Casimir bounds for a Heisenberg magnet in a field on a graph of six sites and eight bonds

Site i has spin sᵢ and spin vector Sᵢ (ħ = 1). Enclose the lowest eigenvalue E₀ of
  H = 2S₁·S₂ + 2S₁·S₃ + S₁·S₄ + 3S₂·S₅ + S₃·S₅ + 2S₄·S₅ + 3S₄·S₆ + 2S₅·S₆ − 14Σᵢ Sᵢᶻ, with spin 5/2 on sites 1, 2, 3, 4 and 6; 1/2 on site 5

Bounds are rounded outwards (lower ones down, upper ones up). Percentages come from the rounded numbers as printed.

Giving each term its own lowest eigenvalue, E₀ ≥ −266. Larger blocks can do better, and the addition of angular momenta solves some of them.

If the spins of two groups of sites add up to p ≥ q, the scalar product of their spin vectors is at least −q(p + 1). Two groups of sites whose spins add up to p and q have, at total spin S, a scalar product of at least [S(S+1) − p(p+1) − q(q+1)]/2. When a block's field μ equals one of its allowed values of S, S(S+1)/2 − μS is least there. Allowing single bonds to take shares of the field, write H as the sum of the left sides in
  4(−S₃ᶻ) ≥ −10
  S₁·S₂ − 2(S₁ + S₂)ᶻ ≥ (6 − 2·(35/4))/2 − 4 = −39/4
  S₁·S₂ − 3(S₁ + S₂)ᶻ ≥ (12 − 2·(35/4))/2 − 9 = −47/4
  S₁·S₃ − 3(S₁ + S₃)ᶻ ≥ −47/4
  S₁·S₃ − 4(S₁ + S₃)ᶻ ≥ (20 − 2·(35/4))/2 − 16 = −59/4
  S₁·S₄ − 2(S₁ + S₄)ᶻ ≥ −39/4
  3[S₂·S₅ − 3(S₂ + S₅)ᶻ] ≥ 3[(12 − 35/4 − 3/4)/2 − 9] = −93/4
  S₃·S₅ − 3(S₃ + S₅)ᶻ ≥ (12 − 35/4 − 3/4)/2 − 9 = −31/4
  2S₄·S₅ ≥ −2·(1/2)·(7/2) = −7/2
  3[S₄·S₆ − 4(S₄ + S₆)ᶻ] ≥ 3[(20 − 2·(35/4))/2 − 16] = −177/4
  (4/3)S₅·S₆ ≥ −(4/3)·(1/2)·(7/2) = −7/3
  (2/3)[S₅·S₆ − 3(S₅ + S₆)ᶻ] ≥ (2/3)[(12 − 3/4 − 35/4)/2 − 9] = −31/6
The shared terms add up: −4 − 1·3 − 1·4 − 1·3 = −14 for S₃ᶻ; 1 + 1 = 2 for S₁·S₂, S₁·S₃; −1·2 − 1·3 − 1·3 − 1·4 − 1·2 = −14 for S₁ᶻ; −1·2 − 1·3 − 3·3 = −14 for S₂ᶻ; −1·2 − 3·4 = −14 for S₄ᶻ; −3·3 − 1·3 − (2/3)·3 = −14 for S₅ᶻ; −3·4 − (2/3)·3 = −14 for S₆ᶻ; 4/3 + 2/3 = 2 for S₅·S₆. So E₀ ≥ −154.

Allowing stars (a site with some of its neighbours), write H as the sum of the left sides in
  S₁·S₄ − 3(S₁ + S₄)ᶻ ≥ −47/4
  (17/14)S₂·S₅ ≥ −(17/14)·(1/2)·(7/2) = −17/8
  S₂·S₅ − 3(S₂ + S₅)ᶻ ≥ −31/4
  S₃·S₅ − 3(S₃ + S₅)ᶻ ≥ −31/4
  (2/7)[S₄·S₆ − 3(S₄ + S₆)ᶻ] ≥ (2/7)[(12 − 2·(35/4))/2 − 9] = −47/14
  (9/7)[S₄·S₆ − 4(S₄ + S₆)ᶻ] ≥ (9/7)[(20 − 2·(35/4))/2 − 16] = −531/28
  S₅·S₆ − 3(S₅ + S₆)ᶻ ≥ (12 − 3/4 − 35/4)/2 − 9 = −31/4
  2[S₁·(S₂ + S₃) − (11/2)(S₁ + S₂ + S₃)ᶻ] ≥ 2[(143/4 − 35/4 − 30)/2 − 121/4] = −127/2
  (17/14)[S₄·(S₅ + S₆) − (7/2)(S₄ + S₅ + S₆)ᶻ] ≥ (17/14)[(63/4 − 35/4 − 12)/2 − 49/4] = −1003/56
  (11/14)S₅·(S₂ + S₄ + S₆) ≥ −(11/14)·(1/2)·(17/2) = −187/56
  (3/14)[S₆·(S₄ + S₅) − (7/2)(S₄ + S₅ + S₆)ᶻ] ≥ (3/14)[(63/4 − 35/4 − 12)/2 − 49/4] = −177/56
Here −1·3 − 2·(11/2) = −14 for S₁ᶻ, S₂ᶻ, S₃ᶻ; −1·3 − (2/7)·3 − (9/7)·4 − (17/14)·(7/2) − (3/14)·(7/2) = −14 for S₄ᶻ; 17/14 + 1 + 11/14 = 3 for S₂·S₅; −1·3 − 1·3 − 1·3 − (17/14)·(7/2) − (3/14)·(7/2) = −14 for S₅ᶻ; 2/7 + 9/7 + 17/14 + 3/14 = 3 for S₄·S₆; −(2/7)·3 − (9/7)·4 − 1·3 − (17/14)·(7/2) − (3/14)·(7/2) = −14 for S₆ᶻ; 1 + 11/14 + 3/14 = 2 for S₅·S₆; 17/14 + 11/14 = 2 for S₄·S₅. So E₀ ≥ −2063/14 ≥ −147.3572.

Over all pairs of a group with total spin S, Σ Sᵢ·Sⱼ = [S(S+1) − Σ sᵢ(sᵢ+1)]/2. Allowing fully connected groups, write H as the sum of the left sides in
  (13/8)(−S₆ᶻ) ≥ −65/16
  (5/8)[S₁·S₄ − 2(S₁ + S₄)ᶻ] ≥ (5/8)[(6 − 2·(35/4))/2 − 4] = −195/32
  (1/8)[S₁·S₄ − 3(S₁ + S₄)ᶻ] ≥ (1/8)[(12 − 2·(35/4))/2 − 9] = −47/32
  2S₂·S₅ ≥ −7/2
  S₂·S₅ − 3(S₂ + S₅)ᶻ ≥ −31/4
  S₃·S₅ − 3(S₃ + S₅)ᶻ ≥ −31/4
  (3/4)[S₄·S₆ − 4(S₄ + S₆)ᶻ] ≥ (3/4)[(20 − 2·(35/4))/2 − 16] = −177/16
  2[S₁·(S₂ + S₃) − (11/2)(S₁ + S₂ + S₃)ᶻ] ≥ −127/2
  (1/4)[S₄·(S₁ + S₆) − (11/2)(S₁ + S₄ + S₆)ᶻ] ≥ (1/4)[(143/4 − 35/4 − 30)/2 − 121/4] = −127/16
  S₄·S₅ + S₄·S₆ + S₅·S₆ − (7/2)(S₄ + S₅ + S₆)ᶻ ≥ (63/4 − 2·(35/4) − 3/4)/2 − 49/4 = −27/2
  S₄·S₅ + S₄·S₆ + S₅·S₆ − (9/2)(S₄ + S₅ + S₆)ᶻ ≥ (99/4 − 2·(35/4) − 3/4)/2 − 81/4 = −17
Here −13/8 − (3/4)·4 − (1/4)·(11/2) − 1·(7/2) − 1·(9/2) = −14 for S₆ᶻ; 5/8 + 1/8 + 1/4 = 1 for S₁·S₄; −(5/8)·2 − (1/8)·3 − 2·(11/2) − (1/4)·(11/2) = −14 for S₁ᶻ; −(5/8)·2 − (1/8)·3 − (3/4)·4 − (1/4)·(11/2) − 1·(7/2) − 1·(9/2) = −14 for S₄ᶻ; 2 + 1 = 3 for S₂·S₅; −1·3 − 2·(11/2) = −14 for S₂ᶻ, S₃ᶻ; −1·3 − 1·3 − 1·(7/2) − 1·(9/2) = −14 for S₅ᶻ; 3/4 + 1/4 + 1 + 1 = 3 for S₄·S₆; 1 + 1 = 2 for S₄·S₅, S₅·S₆. So E₀ ≥ −1149/8 = −143.625.

Allowing bipartite blocks (two groups with every bond between them), write H as the sum of the left sides in
  2(−S₆ᶻ) ≥ −5
  S₁·S₄ − 2(S₁ + S₄)ᶻ ≥ −39/4
  2S₂·S₅ ≥ −7/2
  (2/3)[S₂·S₅ − 3(S₂ + S₅)ᶻ] ≥ (2/3)[(12 − 35/4 − 3/4)/2 − 9] = −31/6
  (2/3)[S₃·S₅ − 3(S₃ + S₅)ᶻ] ≥ −31/6
  S₄·S₆ − 4(S₄ + S₆)ᶻ ≥ −59/4
  (5/6)[S₁·(S₂ + S₃) − (11/2)(S₁ + S₂ + S₃)ᶻ] ≥ (5/6)[(143/4 − 35/4 − 30)/2 − 121/4] = −635/24
  (5/6)[S₁·(S₂ + S₃) − (13/2)(S₁ + S₂ + S₃)ᶻ] ≥ (5/6)[(195/4 − 35/4 − 30)/2 − 169/4] = −745/24
  S₄·S₅ + S₄·S₆ + S₅·S₆ − (7/2)(S₄ + S₅ + S₆)ᶻ ≥ −27/2
  S₄·S₅ + S₄·S₆ + S₅·S₆ − (9/2)(S₄ + S₅ + S₆)ᶻ ≥ −17
  (1/3)[(S₁ + S₅)·(S₂ + S₃) − 6(S₁ + S₂ + S₃ + S₅)ᶻ] ≥ (1/3)[(42 − 12 − 30)/2 − 36] = −12
Here −2 − 1·4 − 1·(7/2) − 1·(9/2) = −14 for S₆ᶻ; −1·2 − (5/6)·(11/2) − (5/6)·(13/2) − (1/3)·6 = −14 for S₁ᶻ; −1·2 − 1·4 − 1·(7/2) − 1·(9/2) = −14 for S₄ᶻ; 2 + 2/3 + 1/3 = 3 for S₂·S₅; −(2/3)·3 − (5/6)·(11/2) − (5/6)·(13/2) − (1/3)·6 = −14 for S₂ᶻ, S₃ᶻ; −(2/3)·3 − (2/3)·3 − 1·(7/2) − 1·(9/2) − (1/3)·6 = −14 for S₅ᶻ; 2/3 + 1/3 = 1 for S₃·S₅; 1 + 1 + 1 = 3 for S₄·S₆; 5/6 + 5/6 + 1/3 = 2 for S₁·S₂, S₁·S₃; 1 + 1 = 2 for S₄·S₅, S₅·S₆. So E₀ ≥ −430/3 ≥ −143.3334.

For an upper bound, take coherent spins in a plane that contains the field, with sites 1 to 6 at 60°, 330°, 330°, 300°, 90°, 30° from the field. Each bond gives its coupling times sᵢsⱼ times a cosine, and each site its field term with sᵢ times a cosine. Leaving out any zeros, ⟨H⟩ = (25/4)·(−1/2) + (15/4)·(−1/2) + (5/4)·(−1/2) + (5/2)·(−√3/2) + (5/2)·(1/2) − 35·(1/2) − 35·(√3/2) − 35·(√3/2) − 35·(1/2) − 35·(√3/2) = −315/8 − 215√3/4 ≤ −132.4727.

Hence −143.3334 ≤ E₀ ≤ −132.4727, a gap of 8.2% of the trial energy's depth below the spectrum's mean (at 0).